An electron in a disc with a magnetic field: local-energy bounds

In effective atomic units, H = ½(−i∇ + A)² acts in the 2D continuum region r < 1, with ψ = 0 at r = 1. The vector potential A_φ = 2r describes a uniform field B = 4. States go as e^(imφ). Bound E, the lowest level with m = 0, from both sides. Levels are counted within that sector.

Bounds, including intermediate ones, are rounded outwards (lower ones down, upper ones up). Gaps and shortfalls come from the printed numbers.

Here ½(m/r + A_φ)² = 2r². Since 2r² ≥ 0, and the lowest level without it is at least 2.891, E ≥ 2.891.

Put r = x and write the radial function as f(x). On 0 < x < 1,
  Hf = [−x f″ − f′ + 4x³ f]/(2x).
The boundary condition is f(1) = 0. If f > 0 inside, E lies between the extremes of the local energy e = Hf/f (Barta). For e to stay finite, f needs f′(0) = 0 and f″(1) = −f′(1).

Degree 3 allows:
  f = (1 − x)(5 + 5x − 4x²) = 5 − 9x² + 4x³,
  f′ = −18x + 12x²,
  f″ = −18 + 24x,
  2x·Hf = 36x − 36x² + 20x³ − 36x⁵ + 16x⁶,
  e = (18 + 10x² + 10x³ − 8x⁴)/(5 + 5x − 4x²).
Expand both polynomials in x^j(1 − x)^(4 − j):
j | numerator | denominator | ratio
0 | 18 | 5 | 3.60
1 | 72 | 25 | 2.88
2 | 118 | 41 | 2.88
3 | 102 | 27 | 3.78
4 | 30 | 6 | 5.00
The denominators are positive, so f has no other zero and e is a weighted mean of the ratios. Rows 2 and 4, rounded outwards, prove 2.87 ≤ E ≤ 5.00.

Degree 7 does better:
  f = (1 − x)(9 + 9x − 6x² − 6x³ + 3x⁴ + 2x⁵ − x⁶) = 9 − 15x² + 9x⁴ − x⁵ − 3x⁶ + x⁷,
  f′ = −30x + 36x³ − 5x⁴ − 18x⁵ + 7x⁶,
  f″ = −30 + 108x² − 20x³ − 90x⁴ + 42x⁵,
  2x·Hf = 60x − 108x³ + 25x⁴ + 48x⁵ − 49x⁶ + 36x⁷ − 4x⁸ − 12x⁹ + 4x¹⁰,
  e = (60 + 60x − 48x² − 23x³ + 25x⁴ − 24x⁵ + 12x⁶ + 8x⁷ − 4x⁸)/(18 + 18x − 12x² − 12x³ + 6x⁴ + 4x⁵ − 2x⁶).
Expand both polynomials in x^j(1 − x)^(8 − j):
j | numerator | denominator | ratio
0 | 60 | 18 | 3.3333
1 | 540 | 162 | 3.3333
2 | 2052 | 618 | 3.3204
3 | 4309 | 1302 | 3.3095
4 | 5490 | 1656 | 3.3152
5 | 4346 | 1306 | 3.3277
6 | 2080 | 628 | 3.3121
7 | 557 | 170 | 3.2765
8 | 66 | 20 | 3.3000
Rows 7 and 0, rounded outwards, prove 3.2764 ≤ E ≤ 3.3334. Subdivision sharpens that to 3.2934 ≤ E ≤ 3.3334, with e least near x = 0.93.

The next level in the sector is Δ ≈ 12.5 higher. Polynomials fitted to flatten e about a numerical solution's energy, checked exactly, give:
degree | lower | upper | gap/Δ | seconds
5 | 3.24 | 3.40 | 0.013 | 0.008
7 | 3.3149 | 3.3210 | 4.9e-4 | 0.01
9 | 3.31784 | 3.31798 | 1.1e-5 | 0.02
11 | 3.3179126 | 3.3179151 | 2.0e-7 | 0.02

At E ≈ 3.318 the eigenfunction's series begins 1 − 1.66x² + 0.938x⁴, and f/9 begins 1 − 1.67x² + x⁴ − 0.111x⁵. The printed f of degree 7 has ⟨r⟩ ≈ 0.4132, against 0.4134 for the eigenfunction (both uncertified). Its bounds are 0.0032 Δ apart, while its mean energy is only 2.5e-7 Δ above E (from unrounded values). The comparison bound falls short of the best upper bound by 0.034 Δ (potential's minimum).

The sector's lowest level of H + gr² is concave in g, with slope ⟨r²⟩. Local-energy bounds put it above 3.338726 at g = 0.1, above 3.297053 at g = −0.1 and below 3.317914 at g = 0. The two chords give 0.20812 ≤ ⟨r²⟩ ≤ 0.20861.